Inner projections for two particles on a sphere around a magnetic monopole, with Rydberg-dressed repulsion

Two charged particles on a sphere that is pierced evenly by one flux quantum have H = ½(π₁² + π₂²) + V, with V = 50/(1 + r⁶) along the chord r, for unit radius. The π are kinetic momenta, every Landau level is kept, and there is no Zeeman term. E is the second level with total angular momentum 0, whose states are spatially antisymmetric.

Bounds are rounded outwards (lower ones down, upper ones up). Gaps come from the printed numbers.

Write the state as f(r) times the free state in the lowest Landau level. On f, H = 1/2 + K + V, and means ⟨…⟩ have the weight r³ on [0, 2]. Here Krᵏ = ¼k(k + 4) rᵏ − k(k + 2) rᵏ⁻², so Kr² = −8 + 3r², Kr³ = −15r + (21/4)r³ and Kr⁴ = −24r² + 8r⁴. Its levels are 0, 3, 8, 15, 24, … ⟨Krᵏ⟩ = 0 and ⟨r⟩ = 8/5 give ⟨r²⟩ = 8/3, ⟨r³⟩ = 32/7, ⟨r⁴⟩ = 8, ⟨r⁵⟩ = 128/9, ⟨r⁶⟩ = 128/5, ⟨r⁷⟩ = 512/11, ⟨r⁸⟩ = 256/3, ⟨r⁹⟩ = 2048/13, ⟨r¹⁰⟩ = 2048/7, ⟨r¹¹⟩ = 8192/15, ⟨r¹²⟩ = 1024, ⟨r¹³⟩ = 32768/17 and ⟨r¹⁴⟩ = 32768/9.

Schwarz's inequality gives V ≥ |g⟩⟨g|/⟨g²/V⟩ for any g. Choosing g = (K − ε)f makes this weaker repulsion solvable: it lifts as many of K's levels above ε as the quadratic form G = ⟨fg⟩ + ⟨g²/V⟩ has negative directions. Try f = 1 − (3/8)r², with Kf = 3 − (9/8)r² and 1/V = (1 + r⁶)/50:
⟨f²⟩ = ⟨1 − (3/4)r² + (9/64)r⁴⟩ = 1 − 2 + 9/8 = 1/8
⟨(1 + r⁶)f²⟩ = ⟨1 − (3/4)r² + (9/64)r⁴ + r⁶ − (3/4)r⁸ + (9/64)r¹⁰⟩ = 803/280.
So G = (803/14000)(ε − 3)² − (1/8)(ε − 3), negative from 3.000 to 5.179. Hence E − 1/2 ≥ 5.179.

At ε = 9.113, two of three levels must be lifted:
f = 1 − 1.1577r² + 0.50202r³ − 0.019708r⁴
g ≈ 0.1486 − 7.5303r + 7.55001r² − 1.9393r³ + 0.021935r⁴ (used unrounded)
⟨fg⟩ ≈ −0.09342
⟨g²/V⟩ ≈ 0.05142;
f = 1 − 8.3766r² + 11.793r³ − 4.0202r⁴
g = 57.8998 − 176.895r + 147.6909558r² − 45.556359r³ + 4.4744826r⁴
⟨fg⟩ ≈ −4.78624
⟨g²/V⟩ ≈ 4.78517.
G ≈ [[−0.04200, 4.58×10⁻⁵], [4.58×10⁻⁵, −0.00107]] is negative definite, so E − 1/2 ≥ 9.113. Bazley's projection on 2, 3, 4, 8 and 16 of K's eigenfunctions gives 8.000, 8.621, 9.091, 9.15913 and 9.159266332.

Building f from the first n of 1, r², r³, …, with Rayleigh–Ritz in the same, encloses E − 1/2. Gaps are relative to V's shift of this level, about 6.16.
n | lower | upper | gap | time
3 | 7.99 | 10.70 | 44% | 20 ms
4 | 9.113 | 9.206 | 1.5% | 20 ms
6 | 9.1572 | 9.1600 | 0.045% | 30 ms
8 | 9.15904 | 9.15930 | 0.0042% | 40 ms
12 | 9.1592615 | 9.1592667 | 8.4×10⁻⁵% | 80 ms
16 | 9.15926624 | 9.15926637 | 2.1×10⁻⁶% | 0.14 s
24 | 9.15926635877 | 9.15926635883 | 9.7×10⁻¹⁰% | 0.32 s
So 9.65926635877 ≤ E ≤ 9.65926635883.